Delsarte–Yudin bounds for 7 particles on the sphere S² with the attractive–repulsive power law r² − 3r

N = 7 classical particles lie on the unit sphere in ℝ³, and r is the chord between two. The energy E sums r² − 3r over all 21 pairs, and E₀ is its minimum. Particles may coincide.

Bounds, including those on the energy's second difference in N, are rounded outwards (lower ones down, upper ones up) after allowing for numerical error, which can move even a round value. Gaps and the slack on the trial come from the printed bounds, and shares of the slack are rounded so that they add up.

Write r² − 3r as f(t), with t = x·y = 1 − r²/2. The zonal polynomials of S² are P₁ = t, P₂ = (3t² − 1)/2, P₃ = (5t³ − 3t)/2, P₄ = (35t⁴ − 30t² + 3)/8, P₅ = (63t⁵ − 70t³ + 15t)/8, … By the addition theorem, each structure factor S_k = 1 + (2/7) Σ_pairs P_k(t) is a sum of squares. For h = Σ c_k P_k,
E = 24.5 c₀ − 3.5 h(1) + Σ_pairs (f − h) + 3.5 Σ_(k≥1) c_k S_k,
so E₀ ≥ 24.5 c₀ − 3.5 h(1) if h ≤ f and c₁, c₂, … ≥ 0. Numerically f = −2.00 + 0.400 P₁ + 0.571 P₂ + 0.267 P₃ + 0.156 P₄ + 0.103 P₅ + 0.0727 P₆ + 0.0543 P₇ + 0.0421 P₈ + … No coefficient with 1 ≤ k ≤ 20 is below −10⁻⁵.

Linear programs find h, and interval arithmetic proves h ≤ f. The dual optimum (uncertified) gives a particle w partners at each contact point t, and its first negative S_k shows the least degree worth trying next.
degree | t (w) with w ≥ 0.01 | f(t) | lower bound | next S_k ≤ −0.002 (k ≤ 30) | seconds
1 | −0.125 (6) | −2.25 | −47.26 | S₂ = −1.9 | 0.03
2 | −1 (1.3), 0.067 (4.7) | −2, −2.232 | −45.809 | S₃ = −0.78 | 0.06
3 | −0.805 (1.9), 0.138 (4.1) | −2.09, −2.215 | −45.6676 | S₆ = −0.56 | 0.05
6 | −1 (0.27), −0.756 (1.7), 0.142 (4) | −2, −2.11, −2.214 | −45.6645 | S₇ = −0.19 | 0.05
8 | −0.917 (0.74), −0.701 (1.3), 0.144 (4) | −2.04, −2.131, −2.213 | −45.6636 | – | 0.06

The best of 300 descents has, numerically, the point group C2 and 4 kinds of site (2 + 2 + 2 + 1). Its pairs lie at t = −0.998 (×1), −0.849 (×1), −0.809 (×2), −0.740 (×2), −0.201 (×2), −0.093 (×2), 0.028 (×2), 0.109 (×2), 0.156 (×2), 0.275 (×2), 0.295 (×2), 0.308 (×1), where f = −2.001, −2.071, −2.088, −2.116, −2.247, −2.250, −2.239, −2.223, −2.210, −2.162, −2.152, −2.145 (at the unrounded t). Its S_k start 1.5×10⁻⁵, 0.020, 0.099, 2.0, 1.8, 0.34, 0.62, 1.3. Its verified energy gives −45.6636 ≤ E₀ ≤ −45.5927. Random positions average −42.000, so the correlation energy (the amount that the upper bound saves) is 3.593. Relative to the correlation energy, the gap is 46% at degree 1, 6.0% at 2, 2.1% at 3, 2.0% at 6 and 2.0% at 8.

A short certificate is exactly
h = −2.0707 + 0.22 P₁ + 0.346 P₂ + 0.058 P₃,
with h ≤ f proved on 11 subintervals. It has h(1) = −1.4467 against f(1) = 0, so E₀ ≥ −45.6687. Its slack on the trial is 0.0760. From unrounded values, the S_k supply 58.9% of that, including S₂ (32.3%) and S₃ (26.6%). The table shares out the rest, assigning the trial's pairs to the nearest local minimum of f − h.
t | P₁, P₂, P₃ | f | h | pairs | share of slack
−0.801 | −0.801, 0.462, −0.083 | −2.0917 | −2.0918 | 6 | 4.6%
0.136 | 0.136, −0.472, −0.198 | −2.2156 | −2.2156 | 15 | 36.5%

The same h gives E₀ ≥ −1.03535N² + 0.72335N for every N.
N | lower | upper
5 | −22.267 | −22.044
6 | −32.9325 | −32.9116
7 | −45.6687 | −45.5927
8 | −60.4756 | −60.4192
9 | −77.354 | −77.230
With the best bounds for 7, this puts E₀(8) − 2E₀(7) + E₀(6) between −2.23 and −2.00.